The vorticity at which a superconducting disc nucleates in a non-uniform field

The linearized Ginzburg–Landau operator H = (−i∇ − A)² − 6r² acts on the continuum disc r < 1, with ∂ψ/∂r = −½ψ at r = 1. The field is B = 4 − 8r², so A_φ = 2r − 2r³. Which angular factor e^(imφ) has the lowest level E, and what is E?

Bounds are rounded outwards (lower ones down, upper ones up). Gaps come from the printed numbers.

The enclosed flux is Φ = 2r² − 2r⁴ quanta, and sector m has the potential (m − Φ)²/r² − 6r². Since 0 ≤ Φ ≤ 0.5, any m < 0 or m > 1 has a higher potential everywhere than the nearer of those two, and can't be lowest. Put x = r² and write the radial function as r^|m| f(x). For f > 0 obeying the boundary conditions, a sector's lowest level lies within the range of Hf/f (Barta). When its numerator and denominator are expanded in x^j(1 − x)^(n − j), with n the larger degree, Hf/f is a weighted mean of the ratios of their coefficients. Numerical solutions suggest separating the sectors at −0.8.

m = 0: Hf = −4x f″ − 4f′ − (2x + 8x² − 4x³)f, with f′(1) = −(1/4)f(1).
  f = 3 + 3x − 2x², f′ = 3 − 4x,
  Hf/f = (−12 + 26x − 30x² − 8x³ + 28x⁴ − 8x⁵)/(3 + 3x − 2x²).
The ratios are −12/3 ≈ −4.00, −34/18 ≈ −1.89, −46/40 ≈ −1.15, −62/42 ≈ −1.48, −34/21 ≈ −1.62, −4/4 ≈ −1.00, all below −0.8.

m = 1: Hf = −4x f″ − 8f′ − (4 − 2x + 8x² − 4x³)f, with f′(1) = −(3/4)f(1).
  f = 7 − 3x, f′ = −3,
  Hf/f = (−4 + 26x − 62x² + 52x³ − 12x⁴)/(7 − 3x).
The ratios are −4/7 ≈ −0.57, 10/25 ≈ 0.40, −8/33 ≈ −0.24, −10/19 ≈ −0.53, 0/4 ≈ 0.00, all above −0.8.

So the ground state has m = 0. Polynomials fitted to flatten Hf/f about the numerical energies, checked exactly, for it and for m = 1, which lies about 1.56 higher:
degree | E ≥ | E ≤ | m = 1 level ≥ | ≤ | E's gap/splitting | seconds
3 | −1.92 | −1.52 | −0.36 | 0.01 | 0.26 | 0.01
4 | −1.747 | −1.711 | −0.192 | −0.152 | 0.023 | 0.02
6 | −1.72979 | −1.72891 | −0.17204 | −0.17166 | 5.6e-4 | 0.01
8 | −1.7293514 | −1.7293416 | −0.1718509 | −0.1718454 | 6.3e-6 | 0.03

The candidate sectors' lowest levels are about −1.729 (m = 0) and −0.172 (m = 1).

The lowest sector as B is scaled:
factor | m | lower | upper
0.3 | 0 | −2.0315 | −2.0314
0.55 | 0 | −1.9608 | −1.9607
0.85 | 0 | −1.8213 | −1.8212
1 | 0 | −1.7294 | −1.7293
1.1 | 0 | −1.6599 | −1.6598